Ground-state bootstrap of an anharmonic well in a magnetic field

A spinless particle of unit mass and charge moves in ℝ³, with ħ = 1, in a uniform field B = 1 along z. H = ½(p − A)² + V, with A = ½B(−y, x, 0) and
  V = −0.25(x² + y² + z²) + 0.25(x² + y² + z²)² + 0.5(x²y² + x²z² + y²z²).
Bound the ground energy E₀ on both sides.

Bounds, including those on V and trial energies, are rounded outwards (lower ones down, upper ones up). Widths, growth factors and percentages come from the printed numbers, and keep two significant digits.

Expanded,
  H = 0.5p_x² + 0.5p_y² + 0.5p_z² − 0.5xp_y + 0.5yp_x + 0.25x⁴ + x²y² + x²z² + 0.25y⁴ + y²z² + 0.25z⁴ − 0.125x² − 0.125y² − 0.25z².
Means are averaged over the symmetries z → −z; (x, y) → (−x, −y); y → −y with complex conjugation; (x, y) → (y, −x). The equations of motion are
  i[H, x] = p_x + 0.5y
  i[H, y] = p_y − 0.5x
  i[H, z] = p_z
  i[H, p_x] = 0.5p_y − x³ − 2xy² − 2xz² + 0.25x
  i[H, p_y] = −0.5p_x − 2x²y − y³ − 2yz² + 0.25y
  i[H, p_z] = −2x²z − 2y²z − z³ + 0.5z
and stationarity gives
  O = xp_x: ⟨p_x²⟩ + 0.5⟨xp_y⟩ + 0.5⟨yp_x⟩ − ⟨x⁴⟩ − 2⟨x²y²⟩ − 2⟨x²z²⟩ + 0.25⟨x²⟩ = 0
  O = yp_y: ⟨p_y²⟩ − 0.5⟨xp_y⟩ − 0.5⟨yp_x⟩ − 2⟨x²y²⟩ − ⟨y⁴⟩ − 2⟨y²z²⟩ + 0.25⟨y²⟩ = 0
  O = zp_z: ⟨p_z²⟩ − 2⟨x²z²⟩ − 2⟨y²z²⟩ − ⟨z⁴⟩ + 0.5⟨z²⟩ = 0
No operator lowers the ground energy, so ⟨O†[H, O]⟩ ≥ 0:
  O = x − iy: −⟨xp_y⟩ + ⟨yp_x⟩ + 0.5⟨x²⟩ + 0.5⟨y²⟩ + 1 ≥ 0
  O = p_x + ip_y: −0.5⟨p_x²⟩ − 0.5⟨p_y²⟩ + ⟨x³p_y⟩ − 2⟨x²yp_x⟩ + 2⟨xy²p_y⟩ + 2⟨xz²p_y⟩ − ⟨y³p_x⟩ − 2⟨yz²p_x⟩ − 0.25⟨xp_y⟩ + 0.25⟨yp_x⟩ + 2.5⟨x²⟩ + 2.5⟨y²⟩ + 2⟨z²⟩ − 0.25 ≥ 0
  O = p_x − ip_y: 0.5⟨p_x²⟩ + 0.5⟨p_y²⟩ − ⟨x³p_y⟩ + 2⟨x²yp_x⟩ − 2⟨xy²p_y⟩ − 2⟨xz²p_y⟩ + ⟨y³p_x⟩ + 2⟨yz²p_x⟩ + 0.25⟨xp_y⟩ − 0.25⟨yp_x⟩ + 2.5⟨x²⟩ + 2.5⟨y²⟩ + 2⟨z²⟩ − 0.25 ≥ 0
  O = p_x − ix: −⟨p_x²⟩ + 0.5⟨xp_y⟩ − 0.5⟨yp_x⟩ − ⟨x⁴⟩ − 2⟨x²y²⟩ − 2⟨x²z²⟩ + 1.75⟨x²⟩ + ⟨y²⟩ + ⟨z²⟩ + 0.375 ≥ 0
  O = p_z − iz: −⟨p_z²⟩ − 2⟨x²z²⟩ − 2⟨y²z²⟩ − ⟨z⁴⟩ + ⟨x²⟩ + ⟨y²⟩ + 2⟨z²⟩ + 0.25 ≥ 0
Products of x and p are Weyl-ordered.

The lowest Landau level and V ≥ −0.063, which a sum of squares proves, give E₀ ≥ 0.437. With mixed moments, H equals 1.02 + 0.506x²y² + 0.506x²z² + 0.506y²z² + Σ v†Gv, where the positive pivots of G's Gaussian elimination show that it is a sum of squares:
  v = (z², y², x², 1), G = [0.25, 0.247, 0.247, −0.3585; 0.247, 0.25, 0.247, −0.358; 0.247, 0.247, 0.25, −0.358; −0.3585, −0.358, −0.358, 0.545], pivots ≈ 0.25, 0.0060, 0.0045, 0.028
    v†Gv = 0.25x⁴ + 0.494x²y² + 0.494x²z² + 0.25y⁴ + 0.494y²z² + 0.25z⁴ − 0.716x² − 0.716y² − 0.717z² + 0.545
  v = (p_y, ip_x, iy, x), G = [0.5, −0.23, −0.542, −0.25; −0.23, 0.5, 0.25, 0.542; −0.542, 0.25, 0.591, 0.272; −0.25, 0.542, 0.272, 0.591], pivots ≈ 0.50, 0.39, 0.0035, 0.0035
    v†Gv = 0.5p_x² + 0.5p_y² − 0.5xp_y + 0.5yp_x + 0.591x² + 0.591y² − 1.084
  v = (ip_z, z), G = [0.5, 0.481; 0.481, 0.467], pivots ≈ 0.50, 0.0043
    v†Gv = 0.5p_z² + 0.467z² − 0.481
So E₀ ≥ 1.02.

By themselves, squares O†O with O above weight 2 add nothing, since their leading terms can't cancel. They count in the rows that impose both ⟨O†O⟩ ≥ 0 and ⟨O†[H, O]⟩ ≥ 0. The weights are 1 for x, y and z and 2 for each momentum. The table has the least and greatest ⟨H⟩ that the constraints allow, for all O up to a weight, from exactly checked semidefinite duals. The width between them is relative to E₀ − min V ≈ 1.57.

constraints | free moments | lower | upper | width | seconds
squares only | 9 | 1.05 | none | — | 0.04
both, weight 2 | 9 | 1.05 | 2.13 | 0.69 | 0.06
both, weight 3 | 22 | 1.5042 | 1.562 | 0.037 | 0.1
both, weight 4 | 44 | 1.508665 | 1.50959 | 5.9×10⁻⁴ | 0.8
both, weight 5 | 83 | 1.50869882 | 1.5087006 | 1.1×10⁻⁶ | 4

A trial state with 24 oscillator states a mode gives E₀ ≤ 1.50869905. With constraints left out at weight 4, each bound's distance from the opposite end of the best interval, [1.50869882, 1.50869905], grows by the factor in brackets:

restriction | lower | upper
momenta appear in no product | 1.493 (×460) | 2.06 (×620)
no product of two momenta | 1.50841 (×8.5) | 1.50965 (×1.1)
no O above weight 2 mixes variables | 1.28 (×6700) | 1.89 (×430)
⟨O†[H, O]⟩ ≥ 0 only to weight 3, stationarity kept | 1.5042 (×130) | 1.562 (×60)
⟨O†O⟩ only to weight 3 | 1.5047 (×120) | 1.527 (×21)

With ⟨H⟩ at most the trial state's energy, the constraints bound other means, beside uncertified values.

mean of | certified at weight 4 | an optimum with squares only
L = xp_y − yp_x | [0.00050, 0.00069] | 0 within 10⁻⁴
x² + y² | [0.70410, 0.70450] | 0.92
(x² + y²)² | [0.9322, 0.9334] | 1.32

The trial states (x + iy)ᵐ exp(−(x² + y²)/4v − z²/1.4) have energies
  m = 0: 0.25/v + 4049/11200 + 0.45v + 2.5v² ≤ 1.539 at v = 0.34
  m = 1: 0.5/v − 1551/11200 + 0.9v + 7.5v² ≤ 2.474 at v = 0.3
At B = 0, weight 4 and a trial state put the ground energy in [1.418555, 1.418592], so the diamagnetic shift is in [0.0901068, 0.0901441]. Keeping the zero-field state adds B²⟨x² + y²⟩/8 ≈ 0.09256, which is 2.7% above the shift's upper bound. In other fields, at weight 4:

B | E₀ | ⟨xp_y − yp_x⟩
0.5 | [1.4415, 1.4426] | [−0.0001, 0.0007]
1.5 | [1.61537, 1.61613] | [0.0005, 0.0013]
2 | [1.75522, 1.75581] | [0.0007, 0.0014]